Hydrogen at the focus of a hard spheroid

Let r₁ and r₂ be the distances from z = −0.25 and z = 0.25 on the axis. An electron is kept to r₁ + r₂ < 1.5, with ψ = 0 on the boundary and H = −½∇² − 1/r₂, in atomic units. Enclose E, the lowest level with L_z = 1, in the 3D continuum.

Bounds are rounded outwards (lower ones down, upper ones up), as are the least and greatest ratios before they are added. Gaps come from the printed numbers.

Removing the wall gives E ≥ −1/8. The ball of radius 0.5 about the nucleus fits inside, so a local-energy bound in it gives E ≤ 36.66. The ball of radius 1 contains the cavity, so a local-energy bound in it gives E ≥ 8.2231.

With ξ, η = (r₁ ± r₂)/0.5 and ψ = (x + iy) f(ξ)g(η), 2r₁r₂(H − ε)ψ/ψ = α(ξ) + β(η), where
  αf = (1 − ξ²)f″ − 4ξf′ − (0.125εξ² + ½ξ)f,
  βg = (η² − 1)g″ + 4ηg′ + (0.125εη² − ½η)g.
For positive f and g that vanish at the wall, min α + min β ≥ 0 proves E ≥ ε, and max α + max β ≤ 0 proves E ≤ ε, since (H − ε)ψ/ψ then has one sign (Barta). Put ξ = 1 + 2t in f and η = 1 − 2t in g, with derivatives in t from now on. When a quotient's numerator and denominator are expanded in t^j(1 − t)^(n − j), it is a weighted mean of the ratios of their coefficients.

At ε = 17:
  αf = −(t + t²)f″ − (2 + 4t)f′ − (2.625 + 9.5t + 8.5t²)f, and a finite α needs f″(1) = −3f′(1),
  f = (1 − t)(13 − 2t − 7t² + 3t⁴ − t⁵) = 13 − 15t − 5t² + 7t³ + 3t⁴ − 4t⁵ + t⁶,
  α = (−4.125 + 1.75t + 12.875t² − 16.5t³ − (99/8)t⁴ + 28.125t⁵ − 16t⁶ + 8.5t⁷)/(13 − 2t − 7t² + 3t⁴ − t⁵),
  with ratios −4.125/13 ≈ −0.3173, −27.125/89 ≈ −0.3048, −63.25/254 ≈ −0.2490, −70.25/390 ≈ −0.1801, −59/348 ≈ −0.1695, −39.625/181 ≈ −0.2189, −16.875/51 ≈ −0.3309, 2.25/6 ≈ 0.3750.
  βg = −(t − t²)g″ − (2 − 4t)g′ + (1.625 − 7.5t + 8.5t²)g,
  g = 9 + 5t − 6t² − 3t³ + 2t⁴,
  β = (4.625 − 3.375t + 5.25t² − (91/8)t³ + 30.75t⁴ − 40.5t⁵ + 17t⁶)/(9 + 5t − 6t² − 3t³ + 2t⁴),
  with ratios 4.625/9 ≈ 0.5139, 24.375/59 ≈ 0.4131, 57.75/154 ≈ 0.3750, 68.375/203 ≈ 0.3368, 63.75/142 ≈ 0.4489, 18.75/50 ≈ 0.3750, 2.375/7 ≈ 0.3393.
Since −0.331 + 0.336 > 0, E ≥ 17.

At ε = 19:
  αf = −(t + t²)f″ − (2 + 4t)f′ − (2.875 + 10.5t + 9.5t²)f,
  f = (1 − t)(8 + t − 8t² + 3t³) = 8 − 7t − 9t² + 11t³ − 3t⁴,
  α = (−9 + 9.125t − 9.5t² − 18.125t³ + 44.5t⁴ − 28.5t⁵)/(8 + t − 8t² + 3t³),
  with ratios −9/8 ≈ −1.1250, −35.875/41 ≈ −0.8750, −63/76 ≈ −0.8289, −81.875/65 ≈ −1.2596, −28.75/26 ≈ −1.1058, −11.5/4 ≈ −2.8750.
  βg = −(t − t²)g″ − (2 − 4t)g′ + (1.875 − 8.5t + 9.5t²)g,
  g = 5 + 4t − 6t² + t³,
  β = (1.375 + 17t − 69.75t² + (871/8)t³ − 65.5t⁴ + 9.5t⁵)/(5 + 4t − 6t² + t³),
  with ratios 1.375/5 ≈ 0.2750, 23.875/29 ≈ 0.8233, 12/60 ≈ 0.2000, 15.375/57 ≈ 0.2697, 17.875/25 ≈ 0.7150, 1.5/4 ≈ 0.3750.
Since −0.828 + 0.824 < 0, E ≤ 19.

Polynomials fitted to flatten α and β do better, and are checked exactly. Numerical solutions guide the fits and each ε. The ranges are taken at ε ≈ E, and gaps are relative to the rise 17.5 above the free level.
degree | range of α | range of β | lower | upper | relative gap | seconds
2 | 2.9 | 0.26 | 15 | 34 | 1.1 | 0.2
3 | 1.9 | 0.12 | 14.8 | 24.8 | 0.57 | 0.2
4 | 0.056 | 0.0078 | 17.32 | 17.50 | 0.010 | 0.1
6 | 7.8e-4 | 1.1e-4 | 17.4149 | 17.4174 | 1.4e-4 | 0.1
8 | 8.0e-6 | 8.9e-7 | 17.416089 | 17.416114 | 1.4e-6 | 0.2
11 | 1.8e-8 | 5.3e-10 | 17.416101419 | 17.416101469 | 2.9e-9 | 0.2
α and β approach the separation constants −0.4049 and 0.4049 (uncertified).

Varying the wall's ξ:
wall's ξ | lower | upper
2.4 | 29.96193 | 29.96194
3 | 17.41610 | 17.41611
3.8 | 9.96163 | 9.96164
4.6 | 6.34918 | 6.34919